Antiferromagnetic spin-1 bosons on the square tube at filling 1

Each site of the infinite square tube (four legs, joined by a ring of rungs at every step) holds any number of spin-1 bosons, with Cartesian components a, b, c, total number n and total spin S. A site has 2 leg bonds and 2 rung bonds.
H = −Σ_leg K_ij − ½ Σ_rung K_ij + Σ u_i, with K_ij = a_i†a_j + b_i†b_j + c_i†c_j + h.c. and u = n(n − 1) + ¼(S² − 2n).
Bound e, the lowest energy per site at mean density ⟨n⟩ = 1.

Bounds and percentage ranges are rounded outwards (lower ends down, upper ends up). Gaps and other percentages come from the printed numbers.

Anderson's bound writes H as a sum of overlapping cluster Hamiltonians h, each at least its lowest level. A chemical potential handles the density: replacing u by v = u + 1.2n shifts e by 1.2. Each h conserves N = Σ n, so small N can be diagonalized (levels at or near the minimum are rounded down, to certified floors). For the tail of large N, h is bounded by a sum of one-site floors, since ±K_ij ≤ n_i + n_j, and S² ≥ 0 gives u ≥ −(3/2)n + n².
A leg bond has h = −K₁₂ + (1/3)(v₁ + v₂). For N = 0…5 the lowest levels are 0, −0.6, −1.0403, −1.03, −0.855, −0.2. For whole n the floor is (1/3)n² − 1.1n ≥ 0.6n − 2.1 on each end, so h ≥ 0.6N − 4.2, which is at least −0.6 from N = 6 on.
A rung bond has 1/2 times the h of a leg bond.
So e ≥ −1.2 − 1.0403 − 0.5202 ≥ −2.761.

Trial states bound e from above. The best Gutzwiller product of one-site states that was found has probabilities P(0), P(1), … ≈ 0.292, 0.461, 0.206, 0.038, 0.003, <0.001, … with a condensate amplitude of 0.98. From its unrounded amplitudes, on-site energy 0.6325 and hopping −2.8527 give e ≤ −2.220. Products of clusters of 2 sites, holding 1/2 of the leg bonds, give −2.232. Matrix-product states of bond dimension 2, 4 and 8 give −2.239, −2.251 and −2.258.

In the table, a cluster's bonds first have equal weights within a class, each with its share of its ends. Then each u, n and bond gets its own weight. The chemical potential is optimized for every entry. Sectors up to the listed N are certified one by one, on symmetric states, which hold the lowest level by Perron–Frobenius. Gaps from the reweighted bounds to −2.258 are relative to T = 2.86, the size of the hopping energy in the matrix-product state.
clusters | sites | N ≤ | states in the largest sector | e ≥ (equal) | e ≥ (reweighted) | gap | seconds
bonds | 2, 2 | 11 | 2184 | −2.761 | −2.761 | 18% | 0.6
pairs of adjacent bonds of one class | 3, 3 | 10 | 22194 | −2.521 | −2.519 | 9.1% | 5

For the pairs of adjacent bonds of one class, leaving the weights of n or of u unoptimized gives −2.519 or −2.521. With all weights free, also making equivalent sites agree on every P(n) up to n = 4 gives −2.518. Thus −2.518 ≤ e ≤ −2.258, and the Gutzwiller bound is too high by 1.3% to 11% of T.

With the hopping scaled by s, using reweighted bonds:
s | e ≥ | Gutzwiller e ≤
1/4 | −0.541 | −0.238
1/2 | −1.271 | −0.839
3/4 | −2.014 | −1.515
5/4 | −3.509 | −2.939
3/2 | −4.257 | −3.666
2 | −5.756 | −5.134
As e is concave in s, the true hopping energy at s = 1 is at least (−5.756 + 2.258)/1 = −3.498 and at most (−2.258 + 0.541)/0.75 < −2.289.